Periodic minorants for the fluxonium potential 0.5φ² − 2 cos φ + cos 2φ

A Josephson junction shunted by an inductor, at zero flux, has H = 4n² + V in units of its charging energy, with V = 0.5φ² − 2 cos φ + cos 2φ. Here n = −i d/dφ, and φ runs over the whole line. Bound the two lowest levels, E₀ and E₁.

Bounds, including those on π² and E₁ − E₀, are rounded outwards (lower ones down, upper ones up). Gaps come from the printed numbers.

Replacing the cosines by −3 leaves an oscillator of frequency √8, so E₀ ≥ −1.59 and E₁ ≥ 1.24. To do better, take a whole number M, put z = cos(φ/M), and keep the first J of the positive terms in φ² = M²[2(1 − z) + (1/3)(1 − z)² + (4/45)(1 − z)³ + …], for |φ| ≤ πM. Neumann cuts at ±πM only lower the levels, so in each parity the lesser of the inner level and the least V outside is a lower bound. With M = 2, V > 16.6 outside, as π² > 9.8, and J = 1 gives V ≥ 8z⁴ − 12z² − 4z + 7 inside. The inner problem's lowest even and odd states ψ have the sign of a factor G, so μₜ = ∫zᵗGψ dφ are moments of a positive measure (Handy and Bessis). Write (H − E)Gh(z) = GR, with primes for d/dz. Then ∫GRψ dφ = 0 is their recursion.
For E₀, with G = 1 and μ₀ = 1:
  R = (z² − 1)h″ + zh′ + (8z⁴ − 12z² − 4z + 7 − E)h
  8μₜ₊₄ − 12μₜ₊₂ − 4μₜ₊₁ + [(t² + 7) − E]μₜ − t(t − 1)μₜ₋₂ = 0
  μ₄ = −0.875 + 0.125E + 0.5μ₁ + 1.5μ₂
  μ₅ = −μ₁ + 0.125Eμ₁ + 0.5μ₂ + 1.5μ₃
  μ₆ = (−17 + 3E + 12μ₁ + 14μ₂ + 2Eμ₂ + 8μ₃)/16
At E = 0.35,
  h = −z⁶ + z⁴ + 1.2z³ + 2.2z² + 1.3z + 0.7
  h′ = −6z⁵ + 4z³ + 3.6z² + 4.4z + 1.3
  h″ = −30z⁴ + 12z² + 7.2z + 4.4
  R = −8z¹⁰ + 20z⁸ + 13.6z⁷ − 37.05z⁶ − 8z⁵ + 27.05z⁴ − 5.62z³ − 2.17z² − 0.055z + 0.255
R is positive for −1 < z < 1, with minimum 0.0077 at z ≈ 0.926. As h > 0 too, the local energy E + R/h exceeds E, and E₀ > 0.35 (Barta).
For E₁, with G = sin(φ/4) and μ₀ = 1:
  R = (z² − 1)h″ + (2z + 1)h′ + (8z⁴ − 12z² − 4z + 7.25 − E)h
  8μₜ₊₄ − 12μₜ₊₂ − 4μₜ₊₁ + [0.25(4t² + 4t + 29) − E]μₜ + tμₜ₋₁ − t(t − 1)μₜ₋₂ = 0
  μ₄ = (−29 + 4E + 16μ₁ + 48μ₂)/32
  μ₅ = (−4 − 37μ₁ + 4Eμ₁ + 16μ₂ + 48μ₃)/32
  μ₆ = (−71 + 12E + 32μ₁ + 38μ₂ + 8Eμ₂ + 32μ₃)/64
At E = 3.8,
  h = −z⁶ − 0.7z⁵ + 2z⁴ + 4.3z³ + 5z² + 3.9z + 1.89
  h′ = −6z⁵ − 3.5z⁴ + 8z³ + 12.9z² + 10z + 3.9
  h″ = −30z⁴ − 14z³ + 24z² + 25.8z + 10
  R = −8z¹⁰ − 5.6z⁹ + 28z⁸ + 46.8z⁷ − 26.65z⁶ − 57.815z⁵ + 11.32z⁴ + 21.635z³ − 2.13z² − 2.105z + 0.4205
R is positive for −1 < z < 1, with minimum 0.038 at z ≈ 0.779. Also h > 0, so E₁ > 3.8.

The table has the best bounds found for other M and J too, each with an exactly checked h. Diagonalization guides the choice of M, E and the highest moment, and the times leave out the lower orders run first. The gap is from E₀'s lower bound to its best upper bound, which is given below, relative to E₁ − E₀ ≈ 3.67.

M | J | highest moment in either parity | E₀ ≥ | E₁ ≥ | gap | seconds
2 | 1 | 16 | 0.372 | 3.89 | 0.010 | 0.3
2 | 2 | 16 | 0.4031 | 4.040 | 0.0015 | 0.3
3 | 1 | 24 | 0.392 | 4.003 | 0.0045 | 0.6
3 | 3 | 32 | 0.40850 | 4.0794 | 4.3×10⁻⁵ | 0.9
4 | 4 | 40 | 0.4086544 | 4.080804 | 8.5×10⁻⁷ | 2
5 | 8 | 48 | 0.40865697 | 4.080844687 | 1.5×10⁻⁷ | 4

For M = 3 and J = 3 the potential is 32z⁶ − 48z⁴ − 8.4z³ + 20.7z² − 7.2z + 9.9. Moments up to z⁸, z¹², z¹⁶, z²⁰, z²⁴ and z³² give E₀ ≥ −0.02, 0.24, 0.4050, 0.40831, 0.40850 and 0.40850.

From above, a Gaussian of variance v, and φ times it, have the energies
  1/v + 0.5v − 2 exp(−0.5v) + exp(−2v)
  3/v + 1.5v − 2(1 − v) exp(−0.5v) + (1 − 4v) exp(−2v)

oscillator states of each parity | v | E₀ ≤ | E₁ ≤
1 | 1 | 0.423 | 4.094
4 | 0.7 | 0.40888 | 4.0835
12 | 0.7 | 0.40865752 | 4.080844708
45 | 0.6 | 0.40865752 | 4.080844707

So the best bounds put the transition energy E₁ − E₀ in [3.672187167, 3.672187737].